What an optimal T2′ certificate looks like

Example 1: nitroxyl, in cc-pVDZ

Nitroxyl (HNO, SMILES N=O). Its nuclei are fixed at these points, in Å:
N 0.157 0.557 0
O −0.044 −0.627 0
H −0.743 1.12 0
We keep 12 electrons in 31 localized RHF/cc-pVDZ orbitals, and freeze 4 core electrons. Filled in Hartree–Fock: 1 = sp(N), 2 = σ(N–O), 3 = πz(N–O), 4 = σ(N–H), 5 = sp(O), 6 = p(O). Empty: 7 = σ*(N–O), 8 = πz*(N–O), 9 = σ*(N–H). Outer (empty, and beyond the valence shells): 10–18 = s, px, py, pz, dxy, dyz, dz², dxz, dx²−y² on N; 19–27 = s, px, py, pz, dxy, dyz, dz², dxz, dx²−y² on O; 28–31 = s, px, py, pz on H.

H is the Hamiltonian in these orbitals, defined by its integrals rounded to doubles, and E₀ is its lowest singlet energy, in this finite basis and not the continuum. Energies are in millihartree, measured from the Hartree–Fock energy, rounded to −129.79798 hartree. Hartree–Fock means the solution that our iterations reach, which need not be the lowest. Bounds are proved, rounding errors included, and other numbers are only computed. The bounds are rounded outwards, and the windows between them come from the printed numbers. A solve can stop short of its optimum, usually by under 0.1 millihartree, so two solves of the same program can differ slightly.

A lower bound L comes from a semidefinite program that writes H − L as a sum of squares, plus terms that vanish at this electron number and spin. The P, Q and G conditions supply the squares O†O in which O is a sum of terms a_p a_q (P), of terms a†_p a†_q (Q), or of terms a†_p a_q and a constant (G). The T2′ condition supplies (C + u)†(C + u) + (C + v)(C + v)†, whose three-body parts cancel. Here C is a sum of cubic terms a†_p a_q a_r, and u and v are sums of single annihilators. We use the doublet part of T2′, in which C has spin ½ and is a sum of terms E_pq a_r, where E_pq = a†_p↑ a_q↑ + a†_p↓ a_q↓. The dual program minimizes the energy over one- and two-electron density matrices that give the vanishing terms a zero mean and no allowed square a negative one. No real state need have these relaxed density matrices. A square's mean is a quadratic form in its coefficients, so each condition says that this form's matrix has no negative eigenvalue. To write it, we normal-order the terms with respect to Hartree–Fock, and count distinct products of spin-orbital operators as orthonormal.

An upper bound comes from a trial state, for which we try two or more choices of orbitals and starting point, suggested by a rough solve with T2′, and keep the most promising. Apart from the bound, we compute the state's second-order perturbation correction, from a random sample of its terms if there are too many to sum. After the rough solve, each solve starts near the trial state's density matrices or from an earlier solution, so a relaxed value that hardly affects the lower bound can stay too close to the trial state's.

A selected-CI trial state of about 500,000 determinants in localized orbitals gives E₀ ≤ −368.5, and second-order perturbation theory would lower its energy by 4.7. P, Q and G give E₀ ≥ −479.4, so the window between the bounds is 110.9 wide. Adding T2′ gives E₀ ≥ −376.9, a window of 8.4.

Where the energy is. The pair energy of two occupied orbitals is the mean of the terms of H that move an electron from each into the empty orbitals.
pair (a selection) | in the trial state | relaxed, with P, Q and G | relaxed, with T2′ too
1,1: sp(N), sp(N) | −24.9 | −34.8 | −25.9
2,2: σ(N–O), σ(N–O) | −20.1 | −31.1 | −20.7
2,3: σ(N–O), πz(N–O) | −37.1 | −43.8 | −37.8
3,3: πz(N–O), πz(N–O) | −39.2 | −42.4 | −39.5
3,6: πz(N–O), p(O) | −24.6 | −27.6 | −25.3
4,4: σ(N–H), σ(N–H) | −29.0 | −38.4 | −29.8
5,5: sp(O), sp(O) | −17.8 | −28.0 | −18.3

Where the slack is. The certificate isn't unique, since a conserved quantity such as N̂ times an annihilator can be moved between C and u and v. We move all of those out of C, which makes its coefficients traceless. A block's weight is the sum of its squared coefficients, its rank counts its orthogonal squares that weigh over 1 millihartree, and its slack is the mean of its squares in the trial state. The slacks add up to the window, apart from rounding. A spin multiplet of squares counts once in the rank, and in full in the weight. With T2′, the ranks can depend on how many squares our solver starts with, and need not be what the optimum requires. With P, Q and G alone:
block | rank | weight | slack
singlet P | 325 | 49000 | 18.88
triplet P | 260 | 99000 | 14.21
singlet Q | 15 | 1600 | 5.82
triplet Q | 3 | 320 | 1.88
singlet G | 156 | 62000 | 50.05
triplet G | 95 | 30000 | 19.90
With T2′:
block | rank | weight | slack
singlet P | 121 | 11000 | 0.10
triplet P | 82 | 9700 | 0.02
singlet Q | 2 | 94 | 0.03
triplet Q | 0 | under 1 | 0.00
singlet G | 18 | 5000 | 1.11
triplet G | 9 | 160 | 0.00
T2′ | 37 | 92000 | 7.03

Dressed annihilators. The Hartree–Fock state is annihilated by a_s if s is empty and by a†_s if s is filled. So call a_s the leading term of s, in u if s is empty and in v if it is filled. Let Z be the Gram matrix of the T2′ squares' coefficients, shared equally between the two spins, and let W be its block on the leading terms. Column s of Z W⁻¹ defines a square τ_s with the coefficient 1 on the leading term of s and 0 on the other leading terms. Here W is nearly singular, so in forming the τ_s we don't count the leading term of 8. With no repulsion, W could be f − μ on the empty orbitals and μ − f on the filled ones, for the Fock matrix f and a Fermi level μ. The table compares them, for the valence orbitals and one outer orbital of each type. It then gives, in thousandths, the trial state's mean of the leading term's square alone (n_s or 1 − n_s, for one spin), its mean of τ_s, and the mean of τ_s at the relaxed density matrices of P, Q and G, where a negative value is a violation. We start the solver with each W_ss near |f_ss − μ|. We stop it once the bound has settled, so a W_ss that hardly affects the bound can still be well off its optimal value.
orbital (a selection) | f_ss | W_ss | leading term alone | τ_s | τ_s, relaxed
1 sp(N) | −662 | 254 | 20.2 | 1.61 | 24.4
2 σ(N–O) | −1269 | 813 | 16.6 | 0.41 | −10.2
3 πz(N–O) | −589 | 266 | 52.8 | 0.97 | −20.4
4 σ(N–H) | −858 | 468 | 18.9 | 0.71 | 2.7
5 sp(O) | −980 | 539 | 11.9 | 0.43 | −6.6
6 p(O) | −559 | 139 | 16.1 | 2.02 | 53.0
7 σ*(N–O) | 738 | 521 | 17.1 | 0.36 | −6.2
8 πz*(N–O) | 143 | 14 | 54.4 | – | –
9 σ*(N–H) | 481 | 361 | 16.6 | 0.40 | −4.3
10 outer s(N) | 1369 | 1214 | 2.8 | 0.08 | −0.4
11 outer px(N) | 1055 | 935 | 3.8 | 0.10 | −0.3
14 outer dxy(N) | 2582 | 2332 | 2.1 | 0.08 | −1.3
19 outer s(O) | 2052 | 1828 | 3.2 | 0.07 | −0.4
20 outer px(O) | 1245 | 1073 | 6.8 | 0.12 | −0.6
23 outer dxy(O) | 3189 | 2905 | 1.9 | 0.06 | −1.1
28 outer s(H) | 603 | 501 | 1.0 | 0.10 | 0.2
29 outer px(H) | 2230 | 1971 | 0.6 | 0.03 | −0.1

Off the diagonal:
orbitals (a selection) | f_st | W_st
2,5 (occupied) | −312 | 275
1,4 (occupied) | −182 | 159
2,4 (occupied) | −167 | 145
1,2 (occupied) | −153 | 136
15,24 (empty) | 576 | 531
14,23 (empty) | 505 | 467
19,27 (empty) | −413 | −383
14,29 (empty) | 402 | 380

Double excitations. If the state has the amplitude t on the excitation i↑ j↓ → a↑ b↓, then to first order τ_a needs the term −t E_bj a_i and τ_i the term t E_jb a_a, in order to vanish on it. First-order perturbation theory with the diagonal of f gives t = −(ai|bj)/Δ, where Δ = f_aa + f_bb − f_ii − f_jj. The trial state's counterpart is ⟨a†_a↑ a†_b↓ a_j↓ a_i↑⟩.
i,j → a,b (a selection) | (ai|bj) | Δ | first-order t | trial state | coefficient in τ_a | in τ_i
1,1 → 8,8: sp(N), sp(N) → πz*(N–O), πz*(N–O) | 60 | 1610 | −0.037 | −0.057 | – | −0.113
1,1 → 9,9: sp(N), sp(N) → σ*(N–H), σ*(N–H) | 36 | 2286 | −0.016 | −0.023 | 0.026 | −0.027
1,1 → 10,11: sp(N), sp(N) → outer s(N), outer px(N) | 63 | 3748 | −0.017 | −0.021 | 0.023 | −0.008
1,1 → 11,11: sp(N), sp(N) → outer px(N), outer px(N) | 70 | 3434 | −0.020 | −0.026 | 0.027 | −0.009
1,6 → 8,8: sp(N), p(O) → πz*(N–O), πz*(N–O) | −2 | 1507 | 0.001 | 0.026 | – | 0.051
2,2 → 7,7: σ(N–O), σ(N–O) → σ*(N–O), σ*(N–O) | 199 | 4014 | −0.050 | −0.056 | 0.058 | −0.057
2,3 → 7,8: σ(N–O), πz(N–O) → σ*(N–O), πz*(N–O) | 148 | 2739 | −0.054 | −0.052 | 0.060 | −0.059
2,6 → 7,20: σ(N–O), p(O) → σ*(N–O), outer px(O) | 86 | 3811 | −0.023 | −0.022 | 0.022 | −0.022
3,3 → 8,8: πz(N–O), πz(N–O) → πz*(N–O), πz*(N–O) | 186 | 1464 | −0.127 | −0.169 | – | −0.180
3,6 → 8,20: πz(N–O), p(O) → πz*(N–O), outer px(O) | 74 | 2536 | −0.029 | −0.022 | – | −0.024
4,4 → 9,9: σ(N–H), σ(N–H) → σ*(N–H), σ*(N–H) | 169 | 2678 | −0.063 | −0.084 | 0.077 | −0.078
5,5 → 8,8: sp(O), sp(O) → πz*(N–O), πz*(N–O) | 64 | 2246 | −0.028 | −0.030 | – | −0.048
5,6 → 19,20: sp(O), p(O) → outer s(O), outer px(O) | 100 | 4836 | −0.021 | −0.022 | 0.024 | −0.013
6,6 → 8,8: p(O), p(O) → πz*(N–O), πz*(N–O) | 18 | 1404 | −0.013 | −0.027 | – | −0.078
6,6 → 20,20: p(O), p(O) → outer px(O), outer px(O) | 143 | 3608 | −0.040 | −0.044 | 0.046 | −0.008

Other terms. These are the largest coefficients of E_pq a_r in some of the τ_s. Before each we give the integral (sr|pq), to which its product with a†_s contributes.

τ_4, led by σ(N–H):
p,q,r | (sr|pq) | coefficient
30,30,4: outer py(H), outer py(H), σ(N–H) | 647 | −0.30
31,31,4: outer pz(H), outer pz(H), σ(N–H) | 640 | −0.27
29,29,4: outer px(H), outer px(H), σ(N–H) | 650 | −0.25
28,28,4: outer s(H), outer s(H), σ(N–H) | 425 | −0.17
31,31,9: outer pz(H), outer pz(H), σ*(N–H) | −109 | 0.14
30,30,9: outer py(H), outer py(H), σ*(N–H) | −101 | 0.13
28,28,9: outer s(H), outer s(H), σ*(N–H) | −70 | 0.12
9,9,4: σ*(N–H), σ*(N–H), σ(N–H) | 668 | −0.12

τ_6, led by p(O):
p,q,r | (sr|pq) | coefficient
30,30,4: outer py(H), outer py(H), σ(N–H) | 21 | −0.33
20,20,6: outer px(O), outer px(O), p(O) | 640 | −0.30
31,31,4: outer pz(H), outer pz(H), σ(N–H) | 25 | −0.28
29,29,4: outer px(H), outer px(H), σ(N–H) | 25 | −0.25
5,6,5: sp(O), p(O), sp(O) | 124 | −0.21
28,28,4: outer s(H), outer s(H), σ(N–H) | 14 | −0.21
20,19,5: outer px(O), outer s(O), sp(O) | 92 | −0.20
8,26,5: πz*(N–O), outer dxz(O), sp(O) | −66 | 0.19

τ_7, led by σ*(N–O):
p,q,r | (sr|pq) | coefficient
5,5,5: sp(O), sp(O), sp(O) | 65 | 0.09
8,3,2: πz*(N–O), πz(N–O), σ(N–O) | 148 | 0.06
6,6,2: p(O), p(O), σ(N–O) | −165 | −0.06
7,2,2: σ*(N–O), σ(N–O), σ(N–O) | 199 | 0.06
5,5,2: sp(O), sp(O), σ(N–O) | −160 | −0.06
1,1,2: sp(N), sp(N), σ(N–O) | 125 | 0.05
21,21,5: outer py(O), outer py(O), sp(O) | 42 | 0.05
23,23,2: outer dxy(O), outer dxy(O), σ(N–O) | −152 | −0.05

τ_9, led by σ*(N–H):
p,q,r | (sr|pq) | coefficient
31,31,9: outer pz(H), outer pz(H), σ*(N–H) | 601 | 0.10
31,31,4: outer pz(H), outer pz(H), σ(N–H) | −109 | −0.09
30,30,9: outer py(H), outer py(H), σ*(N–H) | 614 | 0.09
4,4,9: σ(N–H), σ(N–H), σ*(N–H) | 668 | 0.09
28,28,4: outer s(H), outer s(H), σ(N–H) | −70 | −0.08
30,30,4: outer py(H), outer py(H), σ(N–H) | −101 | −0.08
29,29,9: outer px(H), outer px(H), σ*(N–H) | 628 | 0.08
9,4,4: σ*(N–H), σ(N–H), σ(N–H) | 169 | 0.08

How the squares rebuild H. The term a†_s↑ a†_p↓ a_q↓ a_r↑ has the coefficient (sr|pq) in H. The T2′ squares supply it through products of a cubic term with a single operator from u or v, which can carry any of the four indices, and through products of two cubic terms. Up to rounding, the parts in each row add up to the integral.
integral (a selection) | value | single s | single r | single p | single q | two cubic terms | P | Q and G
(2,7|2,7) | 199 | 43 | 35 | 43 | 35 | 11 | 2 | 31
(2,7|8,22) | −76 | −20 | −15 | 0 | −21 | −7 | 0 | −14
(3,8|3,8) | 186 | 51 | 4 | 51 | 4 | 49 | 2 | 26
(3,26|5,6) | 74 | 6 | 51 | 10 | 1 | 2 | 0 | 5
(5,6|5,6) | 124 | 40 | 8 | 40 | 8 | 1 | 1 | 27
(5,6|8,26) | −66 | −23 | −2 | 0 | −36 | −3 | 0 | −3
(5,6|19,20) | 92 | 34 | 15 | 6 | 10 | 19 | 0 | 6
(5,6|27,6) | 93 | 1 | 3 | 67 | 3 | 4 | 0 | 15
(6,20|8,22) | −81 | −2 | −31 | 0 | −26 | −7 | −1 | −15
(9,29|9,29) | 94 | 0 | 23 | 0 | 23 | −1 | 49 | 1
(10,13|10,13) | 91 | 5 | 3 | 5 | 3 | 13 | 54 | 7

Example 2: nitric acid with its O1–N bond stretched to 1.95 Å, in 6-31G

The definitions and methods carry over from above, with every symbol now referring to this example.

Nitric acid (HNO₃, SMILES O[N+](=O)[O-], with its heavy atoms numbered from the left), with its O1–N bond stretched from 1.39 to 1.95 Å. Its nuclei are fixed at these points, in Å:
O1 0.648 −1.505 0
N −0.092 0.299 0
O3 −1.275 0.361 0
O4 0.715 1.153 0
H −0.06 −2.172 0
We keep 24 electrons in 34 localized RHF/6-31G orbitals, and freeze 8 core electrons. Filled in Hartree–Fock: 1 = sp(O1), 2 = pz(O1), 3 = σ(O1–N), 4 = σ(O1–H), 5 = σ(N–O3), 6 = πz(N–O3), 7 = σ(N–O4), 8 = πz(N–O4), 9 = s(O3), 10 = p(O3), 11 = s(O4), 12 = p(O4). Empty: 13 = σ*(O1–N), 14 = σ*(O1–H), 15 = σ*(N–O3), 16 = πz*(O3–N–O4), 17 = σ*(N–O4). Outer (empty, and beyond the valence shells): 18–21 = s, px, py, pz on O1; 22–25 = s, px, py, pz on N; 26–29 = s, px, py, pz on O3; 30–33 = s, px, py, pz on O4; 34 = s on H.

Energies are in millihartree, measured from the Hartree–Fock energy, rounded to −279.19562 hartree.

A selected-CI trial state of about 2 million determinants in localized orbitals gives E₀ ≤ −573.2, and second-order perturbation theory would lower its energy by 13.8. P, Q and G give E₀ ≥ −745.7, so the window between the bounds is 172.5 wide. Adding T2′ gives E₀ ≥ −598.2, a window of 25.0.

Where the energy is.
pair (a selection) | in the trial state | relaxed, with P, Q and G | relaxed, with T2′ too
3,3: σ(O1–N), σ(O1–N) | −40.6 | −43.9 | −39.7
4,4: σ(O1–H), σ(O1–H) | −19.5 | −25.0 | −20.3
6,6: πz(N–O3), πz(N–O3) | −21.5 | −26.5 | −21.9
6,10: πz(N–O3), p(O3) | −22.9 | −28.1 | −24.1
7,8: σ(N–O4), πz(N–O4) | −24.1 | −28.9 | −24.9
8,8: πz(N–O4), πz(N–O4) | −21.8 | −26.9 | −22.2
8,12: πz(N–O4), p(O4) | −24.0 | −29.6 | −25.2

Where the slack is. With P, Q and G alone:
block | rank | weight | slack
singlet P | 224 | 13000 | 11.91
triplet P | 156 | 34000 | 14.42
singlet Q | 52 | 4600 | 15.37
triplet Q | 19 | 2200 | 6.68
singlet G | 265 | 49000 | 96.41
triplet G | 162 | 19000 | 27.59
With T2′:
block | rank | weight | slack
singlet P | 75 | 4700 | 0.16
triplet P | 43 | 2200 | 0.01
singlet Q | 15 | 1700 | 0.49
triplet Q | 0 | under 1 | 0.00
singlet G | 30 | 5300 | 4.28
triplet G | 4 | 40 | 0.00
T2′ | 37 | 60000 | 19.88

Dressed annihilators.
orbital (a selection) | f_ss | W_ss | leading term alone | τ_s | τ_s, relaxed
1 sp(O1) | −953 | 392 | 9.8 | 1.17 | −5.1
2 pz(O1) | −561 | 34 | 11.1 | 3.19 | 5.0
3 σ(O1–N) | −714 | 279 | 74.3 | 3.53 | −21.4
4 σ(O1–H) | −1037 | 546 | 13.8 | 0.77 | −4.2
5 σ(N–O3) | −1419 | 886 | 15.2 | 0.80 | −8.5
6 πz(N–O3) | −655 | 227 | 34.3 | 2.21 | −16.3
7 σ(N–O4) | −1439 | 903 | 14.6 | 0.77 | −8.3
8 πz(N–O4) | −665 | 235 | 34.6 | 2.12 | −16.0
9 s(O3) | −1029 | 514 | 8.6 | 0.81 | −7.8
10 p(O3) | −613 | 155 | 30.9 | 3.23 | −9.0
11 s(O4) | −1025 | 509 | 8.6 | 0.82 | −7.7
12 p(O4) | −615 | 160 | 32.7 | 3.02 | −11.9
13 σ*(O1–N) | 22 | 59 | 118.2 | 10.05 | −44.4
14 σ*(O1–H) | 473 | 430 | 13.2 | 0.76 | −4.0
15 σ*(N–O3) | 657 | 550 | 17.6 | 1.08 | −11.6
16 πz*(O3–N–O4) | 77 | 75 | 60.3 | 5.14 | −27.3
17 σ*(N–O4) | 674 | 565 | 16.9 | 1.05 | −10.9
18 outer s(O1) | 1576 | 1458 | 3.6 | 0.20 | −0.9
19 outer px(O1) | 1260 | 1129 | 4.2 | 0.31 | −1.7
22 outer s(N) | 1044 | 985 | 2.7 | 0.38 | −1.3
23 outer px(N) | 964 | 930 | 2.1 | 0.31 | −1.9
34 outer s(H) | 869 | 821 | 0.8 | 0.18 | −0.3

Off the diagonal:
orbitals (a selection) | f_st | W_st
5,9 (occupied) | −332 | 285
7,11 (occupied) | −331 | 284
6,8 (occupied) | −138 | 112
5,7 (occupied) | −138 | 125
14,34 (empty) | 373 | 313
18,24 (empty) | 191 | 181
26,27 (empty) | 190 | 196
15,27 (empty) | 186 | 129

Double excitations.
i,j → a,b (a selection) | (ai|bj) | Δ | first-order t | trial state | coefficient in τ_a | in τ_i
2,2 → 21,21: pz(O1), pz(O1) → outer pz(O1), outer pz(O1) | 156 | 3398 | −0.046 | −0.051 | 0.052 | −0.009
3,3 → 13,13: σ(O1–N), σ(O1–N) → σ*(O1–N), σ*(O1–N) | 190 | 1472 | −0.129 | −0.189 | 0.183 | −0.241
3,12 → 13,13: σ(O1–N), p(O4) → σ*(O1–N), σ*(O1–N) | −19 | 1373 | 0.014 | 0.062 | −0.071 | 0.068
4,4 → 14,14: σ(O1–H), σ(O1–H) → σ*(O1–H), σ*(O1–H) | 178 | 3020 | −0.059 | −0.077 | 0.065 | −0.075
5,5 → 15,15: σ(N–O3), σ(N–O3) → σ*(N–O3), σ*(N–O3) | 198 | 4152 | −0.048 | −0.054 | 0.050 | −0.058
5,6 → 15,16: σ(N–O3), πz(N–O3) → σ*(N–O3), πz*(O3–N–O4) | −128 | 2808 | 0.046 | 0.043 | −0.042 | 0.054
6,6 → 16,16: πz(N–O3), πz(N–O3) → πz*(O3–N–O4), πz*(O3–N–O4) | 142 | 1464 | −0.097 | −0.104 | 0.107 | −0.140
7,7 → 17,17: σ(N–O4), σ(N–O4) → σ*(N–O4), σ*(N–O4) | 198 | 4226 | −0.047 | −0.053 | 0.049 | −0.057
8,7 → 16,17: πz(N–O4), σ(N–O4) → πz*(O3–N–O4), σ*(N–O4) | −130 | 2855 | 0.046 | 0.043 | −0.047 | 0.054
8,8 → 16,16: πz(N–O4), πz(N–O4) → πz*(O3–N–O4), πz*(O3–N–O4) | 145 | 1484 | −0.098 | −0.105 | 0.107 | −0.140
10,6 → 13,16: p(O3), πz(N–O3) → σ*(O1–N), πz*(O3–N–O4) | −63 | 1367 | 0.046 | 0.038 | −0.051 | 0.054
10,10 → 13,13: p(O3), p(O3) → σ*(O1–N), σ*(O1–N) | 57 | 1270 | −0.045 | −0.052 | 0.068 | −0.083
12,8 → 13,16: p(O4), πz(N–O4) → σ*(O1–N), πz*(O3–N–O4) | 67 | 1379 | −0.049 | −0.041 | 0.054 | −0.059
12,12 → 13,13: p(O4), p(O4) → σ*(O1–N), σ*(O1–N) | 64 | 1274 | −0.050 | −0.059 | 0.074 | −0.088

Other terms.

τ_3, led by σ(O1–N):
p,q,r | (sr|pq) | coefficient
2,2,13: pz(O1), pz(O1), σ*(O1–N) | 173 | −0.36
1,1,13: sp(O1), sp(O1), σ*(O1–N) | 185 | −0.34
21,21,13: outer pz(O1), outer pz(O1), σ*(O1–N) | 134 | −0.32
4,4,13: σ(O1–H), σ(O1–H), σ*(O1–N) | 162 | −0.31
18,18,13: outer s(O1), outer s(O1), σ*(O1–N) | 122 | −0.29
14,14,13: σ*(O1–H), σ*(O1–H), σ*(O1–N) | 126 | −0.27
19,19,13: outer px(O1), outer px(O1), σ*(O1–N) | 130 | −0.27
20,20,13: outer py(O1), outer py(O1), σ*(O1–N) | 133 | −0.26

τ_6, led by πz(N–O3):
p,q,r | (sr|pq) | coefficient
9,9,16: s(O3), s(O3), πz*(O3–N–O4) | 193 | −0.24
10,10,16: p(O3), p(O3), πz*(O3–N–O4) | 141 | −0.18
26,26,16: outer s(O3), outer s(O3), πz*(O3–N–O4) | 117 | −0.17
29,29,6: outer pz(O3), outer pz(O3), πz(N–O3) | 558 | −0.17
29,29,16: outer pz(O3), outer pz(O3), πz*(O3–N–O4) | 141 | −0.17
28,28,16: outer py(O3), outer py(O3), πz*(O3–N–O4) | 124 | −0.16
9,6,9: s(O3), πz(N–O3), s(O3) | 94 | −0.16
27,27,16: outer px(O3), outer px(O3), πz*(O3–N–O4) | 113 | −0.16

τ_12, led by p(O4):
p,q,r | (sr|pq) | coefficient
31,31,12: outer px(O4), outer px(O4), p(O4) | 564 | −0.25
2,2,13: pz(O1), pz(O1), σ*(O1–N) | −86 | 0.24
11,11,12: s(O4), s(O4), p(O4) | 705 | −0.24
30,30,12: outer s(O4), outer s(O4), p(O4) | 578 | −0.24
1,1,13: sp(O1), sp(O1), σ*(O1–N) | −88 | 0.22
32,32,12: outer py(O4), outer py(O4), p(O4) | 553 | −0.22
11,11,13: s(O4), s(O4), σ*(O1–N) | 144 | −0.22
11,12,11: s(O4), p(O4), s(O4) | 117 | −0.22

How the squares rebuild H.
integral (a selection) | value | single s | single r | single p | single q | two cubic terms | P | Q and G
(1,2|1,2) | 119 | 15 | 3 | 15 | 3 | 4 | 0 | 80
(1,2|18,21) | 85 | 30 | 5 | 7 | 29 | 13 | 0 | 0
(2,21|13,20) | 78 | 0 | 28 | 1 | 27 | 3 | 0 | 20
(3,13|3,13) | 190 | 52 | 9 | 52 | 9 | 38 | 0 | 31
(3,13|20,13) | −71 | −10 | −1 | −31 | −4 | −7 | 0 | −17
(7,17|7,17) | 198 | 47 | 30 | 47 | 30 | 2 | 1 | 42
(9,10|9,10) | 120 | 25 | 5 | 25 | 5 | 1 | 0 | 60
(9,10|26,28) | 87 | 36 | 13 | 5 | 22 | 10 | 0 | 0
(14,34|14,34) | 99 | −5 | 12 | −5 | 12 | −10 | 94 | 2
(22,25|22,25) | 115 | 2 | −1 | 2 | −1 | 14 | 97 | 2